A ring of 18 squares around 1/4 of a flux quantum

A B C D E ·
F ○ ○ ○ G ·
H ○ ○ I J ·
K L M N O P
Q R · · · ·

A flux f = 1/4 threads the hole ○, and the lettered unit squares are field-free, with Neumann walls. Bound the lowest eigenvalue λ₁ of the continuum magnetic Laplacian.

Bounds, including those on the difference between two levels, are rounded outwards (lower ones down, upper ones up). Gaps and that difference come from the printed bounds.

For an upper bound, let ψ have constant modulus, and let its phase change only across the strips from the hole to the outside: B, C, D, F, G, H and M of length 1; IJ, IN and LR of length 2. They cross at right angles in I, and add like resistors, to Σ1/length = 17/2, so λ₁ ≤ (π/2)²/(18×17/2) ≤ 0.0162.

From below, split ψ into its means on the squares and a remainder, which costs at least π². That gives 1/λ₁ ≤ 1/a + 1/π², where a is the lowest level of the squares' graph Laplacian, with the phase π/2 on KL and QR. Less 0.0106, that matrix has these Gaussian pivots:

square | neighbours | diagonal | pivot
A | B F | 1.9894 | 1.989
B | A C | 1.9894 | 1.487
C | B D | 1.9894 | 1.317
D | C E | 1.9894 | 1.230
E | D G | 1.9894 | 1.176
F | A H | 1.9894 | 1.139
G | E J | 1.9894 | 1.112
H | F K | 1.9894 | 1.090
I | J N | 1.9894 | 1.989
J | G I O | 2.9894 | 1.569
K | H L Q | 2.9894 | 2.061
L | K M R | 2.9894 | 2.504
M | L N | 1.9894 | 1.590
N | I M O | 2.9894 | 1.696
O | J N P | 2.9894 | 1.317
P | O | 0.9894 | 0.230
Q | K R | 1.9894 | 1.332
R | L Q | 1.9894 | 0.00029

All 18 are positive, so a > 0.0106 and λ₁ ≥ 0.0105. On Crouzeix–Raviart triangles of diameter h:

h | edges | Liu's bound | linear Ritz | gap/Ritz | time
1 | 124 | 0.0114 | 0.0137 | 17% | 20 ms
1/2 | 464 | 0.01200 | 0.01286 | 6.7% | 40 ms
1/4 | 1792 | 0.01223 | 0.01258 | 2.8% | 80 ms
1/8 | 7040 | 0.01232 | 0.01247 | 1.2% | 0.3 s

Given Liu's bound on a higher level, Lehmann–Goerisch with quartic elements encloses two.

f | graph bound | given | λ₁ | λ₂ | strips' bound
1/12 | 0.00118 | λ₃ ≥ 0.224 | 0.001394 to 0.001395 | 0.1637 to 0.1638 | π²/5508 ≤ 0.00180
1/6 | 0.00474 | λ₃ ≥ 0.251 | 0.005554 to 0.005555 | 0.1388 to 0.1389 | π²/1377 ≤ 0.00717
1/4 | 0.0105 | λ₃ ≥ 0.277 | 0.01239 to 0.01240 | 0.1148 to 0.1149 | π²/612 ≤ 0.0162
1/3 | 0.0184 | λ₃ ≥ 0.301 | 0.02166 to 0.02168 | 0.09294 to 0.09296 | 4π²/1377 ≤ 0.0287
5/12 | 0.0279 | λ₃ ≥ 0.317 | 0.03249 to 0.03250 | 0.07448 to 0.07450 | 25π²/5508 ≤ 0.0448
1/2 | 0.0341 | λ₃ ≥ 0.324 | 0.03949 to 0.03950 | 0.06492 to 0.06493 | π²/153 ≤ 0.0646

At f = 1/2 they avoid crossing by 0.0254 to 0.0255, and the lower quartic state has these probabilities, in percent and uncertified:

0.7 0.1 0.4 1.7 3.5   ·
1.9   ○   ○   ○ 5.5   ·
4.2   ○   ○ 8.5 7.9   ·
6.5 7.6 8.5 8.9 9.1 9.5
7.6 7.9   ·   ·   ·   ·